A particle in a floor plan of eleven rectangles

· A B C D E
· F · · · ·
· G · · · ·
H I J · · ·
K · · · · ·

The columns are 2, 3, 2, 3, 2 and 1 wide, and the rows, from the top, 3, 2, 2, 2 and 1 high. Bound the lowest eigenvalue λ of the continuum −∇² in the lettered region, with ψ = 0 on its walls. Which shared edges matter most to the lower bound?

Bounds are rounded outwards (lower ones down, upper ones up). Gaps and losses come from the printed bounds.

Enlarging the region lowers λ, so the enclosing 13×10 box gives λ ≥ π²(1/169 + 1/100) ≥ 0.1570. Rounding it into a disc of the same area 61 also lowers it (Faber–Krahn), so λ ≥ 2.4048²π/61 ≥ 0.2978. Along a wall-to-wall chord of length ℓ, the kinetic energy is at least π²/ℓ² per unit probability. Summed over the axis-parallel chords through a point, 1/ℓ² is 1/121 + 1/81 = 202/9801 in A; 1/81 + 1/49 = 130/3969 in I; 1/121 + 1/9 = 130/1089 in B, C, D and E; 1/81 + 1/9 = 10/81 in F and G; 1/49 + 1/9 = 58/441 in H; 1/49 + 1/4 = 53/196 in J; and no less in K. So λ ≥ 202π²/9801 ≥ 0.2034.

The inscribed 11×3 rectangle ABCDE gives λ ≤ 130π²/1089 ≤ 1.179. A better trial state mixes the normalized ground states of three rectangles, each extended by zero: u₁ on ABCDE (11×3, level 1.179), u₂ on AFGI (3×9, level 1.219) and u₃ on HIJ (7×2, level 2.669). Where they overlap, (∫uᵢuⱼ, ∫∇uᵢ·∇uⱼ) is (0.0972, 0.0198) for u₁u₂; (0.161, 0.0524) for u₂u₃. These are rounded to the safe side, and ψ = 10u₁ + 8u₂ + u₃ has ∫ψ² ≥ 183.128 and ∫|∇ψ|² ≤ 202.5914, so λ ≤ 1.107.

Hersch's method gives each shared edge its own number p, and adds p∫ψ² over that edge to the energy on one side and −p∫ψ² on the other, which changes nothing in total. Each rectangle then separates into intervals with these Robin coefficients at their ends (∞ at walls), and λ is at least the lowest rectangle's level. The table gives each interval's two coefficients and its ground state, with rounded constants and coordinates measured within the rectangle, and adds up the exact levels, each rounded down.

rectangle | x ends: ground state | y ends: ground state | level ≥
A | (∞, 0.4): sin(0.697x) | (0.3, ∞): sin(0.665(3−y)) | 0.486 + 0.442 = 0.928
B | (−0.4, 0.4): exp(−0.4x) | (∞, ∞): sin(πy/3) | −0.160 + 1.096 = 0.936
C | (−0.4, 0.4): exp(−0.4x) | (∞, ∞): sin(πy/3) | −0.160 + 1.096 = 0.936
D | (−0.4, 1): sinh(0.268(2−x) + 0.27) | (∞, ∞): sin(πy/3) | −0.072 + 1.096 = 1.024
E | (−1, ∞): (1−x) | (∞, ∞): sin(πy/3) | 1.096
F | (∞, ∞): sin(πx/3) | (0.3, −0.3): exp(0.3y) | 1.096 − 0.090 = 1.006
G | (∞, ∞): sin(πx/3) | (0.1, −0.3): cosh(0.386y + 0.26) | 1.096 − 0.150 = 0.946
H | (∞, −0.8): sinh(0.713x) | (1.4, ∞): sin(1.21(2−y)) | −0.508 + 1.473 = 0.965
I | (0.8, 1.2): sin(0.653(3−x) + 0.50) | (∞, −0.1): sin(0.716y) | 0.426 + 0.512 = 0.938
J | (−1.2, ∞): sinh(1.18(2−x)) | (∞, ∞): sin(πy/2) | −1.390 + 2.467 = 1.077
K | (∞, ∞): sin(πx/2) | (∞, −1.4): sinh(1.14y) | 2.467 − 1.301 = 1.166

Hence λ ≥ 0.928, set by A. Subdividing tightens this. Each row below uses the optimal p on its grid for the lower bound, and Rayleigh–Ritz with piecewise biquadratic functions for the upper one. Graded parts grow as 1:3:5:… from both ends.

parts per side | numbers p | functions | lower | upper | gap/upper | time
1 | 10 | 21 | 0.949 | 1.047 | 9.4% | 10 ms
2 equal | 64 | 129 | 0.971 | 1.031 | 5.8% | 20 ms
4 equal | 304 | 609 | 0.996 | 1.023 | 2.6% | 50 ms
8 equal | 1312 | 2625 | 1.009 | 1.021 | 1.2% | 0.2 s
8 graded | 1312 | 2625 | 1.0139 | 1.0196 | 0.56% | 0.2 s
16 graded | 5440 | 10881 | 1.0177 | 1.0194 | 0.17% | 0.8 s

The certificate's 0.928 closes 87% of the gap between Faber–Krahn's 0.2978 and the upper bound 1.0194.

The undivided rectangles give 0.9498 with optimal p. Here one edge at a time is held at p = 0, a plain Neumann cut, and the others are re-optimized.

edge | size of its best p | λ ≥ | loss
A–B | 0.38 | 0.8103 | 0.1395
A–F | 0.36 | 0.8119 | 0.1379
B–C | 0.39 | 0.9221 | 0.0277
F–G | 0.30 | 0.9253 | 0.0245
I–J | 1.25 | 0.9368 | 0.0130
H–I | 0.82 | 0.9393 | 0.0105
H–K | 1.46 | 0.9457 | 0.0041
C–D | 0.47 | 0.9465 | 0.0033
G–I | 0.10 | 0.9471 | 0.0027
D–E | 1.05 | 0.9488 | 0.0010

The largest p, 1.46 at H–K, isn't the most needed: its two rectangles hold <0.1% of the best trial state, and those of A–B hold 65%.